Saturation field of competing exchange on the staggered dimer square lattice, J = (1, −1, 0.5)

Spins 1/2 sit on the infinite staggered dimer square lattice. Its 2D cell has two sites (A1, A2), and A2(−1,1) is A2 shifted by (−1,1) cells. Each cell's four bonds form three symmetry classes:
class 1, J₁ = 1: A1–A2 (making dimers)
class 2, J₂ = −1: A1–A2(−1,1) (making dimers)
class 3, J₃ = 0.5: A1–A2(−1,0), A1–A2(0,1) (making chains)
H = Σ J Sᵢ·Sⱼ − h Σ Sᶻᵢ counts each bond once, with ħ = 1. Bound h*, the least h at which the fully polarized state is a ground state.

Bounds are rounded outwards (lower ones down, upper ones up). Gaps come from the printed bounds.

Let p₁, p₂, p₃ average the singlet projector Π = 1/4 − S·S by class, and n average ν = 1/2 − Sᶻ. A cell's energy exceeds the polarized state's by −p₁ + p₂ − p₃ + 2hn. Since 0 ≤ Πᵢⱼ ≤ νᵢ + νⱼ, and the antiferromagnetic couplings sum to 2 at A1, h* ≤ 2.

Give a magnon, or one flipped spin, the amplitudes u = 1, −1 on A1, A2, changing sign with each step along the second axis. A bond's Π is then (Δu)²/2, and by class Σ(Δu)² is 4, 0 and 4. So h* ≥ (4 + 0.5 × 4)/(2 × 2) = 3/2 = 1.5.

This optimized state lies below the polarized one for h under its entry, by interval arithmetic.
state | h* ≥
one magnon, with Bloch phases (90°, −90°) per cell | 1.618
A search for compact bound states of two, three or four magnons found none that beats one magnon.

Spread the coefficients of −p₁ + p₂ − p₃ + 2hn over a cluster to make an operator W, perhaps with added terms whose weights cancel over equivalent places. If W ≥ 0, then summing its symmetry copies shows that no state lies below the polarized one, so h* ≤ h. Here is one of 12 clusters tried with tuned weights, the best trade-off of bound and simplicity in its size range:
I, a square: A1, A2, A1(1,0), A2(0,1)
The table has the best h at which a search by Newton's method certified each, to 0.001, with the number of free weights in brackets.
cluster | sites | equal weights | tuned weights | added pair terms | added three-site terms | gap relative to 1.618 | seconds
I | 4 | 2.562 | 1.619 (1) | none free | none free | 0.062% | 0.2

At h = 1.62, number the sites of I from 1 to 4 and share out these weights evenly:
Π, class 1, total −1: −1 over 1–2
Π, class 2, total 1: 1 over 3–4
Π, class 3, total −1: −1 over 1–4, 2–3
ν, total 3.24: 2.62 over 1, 2; 0.62 over 3, 4
With 1 to 4 flipped spins, W's lowest levels are 0.00098, 0.0020, 0.66, 3.2. Interval Cholesky factorization proves W ≥ 0.00098 outside the polarized state, where it vanishes, so h* ≤ 1.62. The table's 1.619 comes from a separate certificate at that h, with the weights tuned to seven decimals.

The best upper bound is the table's entry for I with tuned weights, whose certificate isn't printed. So 1.618 ≤ h* ≤ 1.619. The two sides are only 0.001 apart.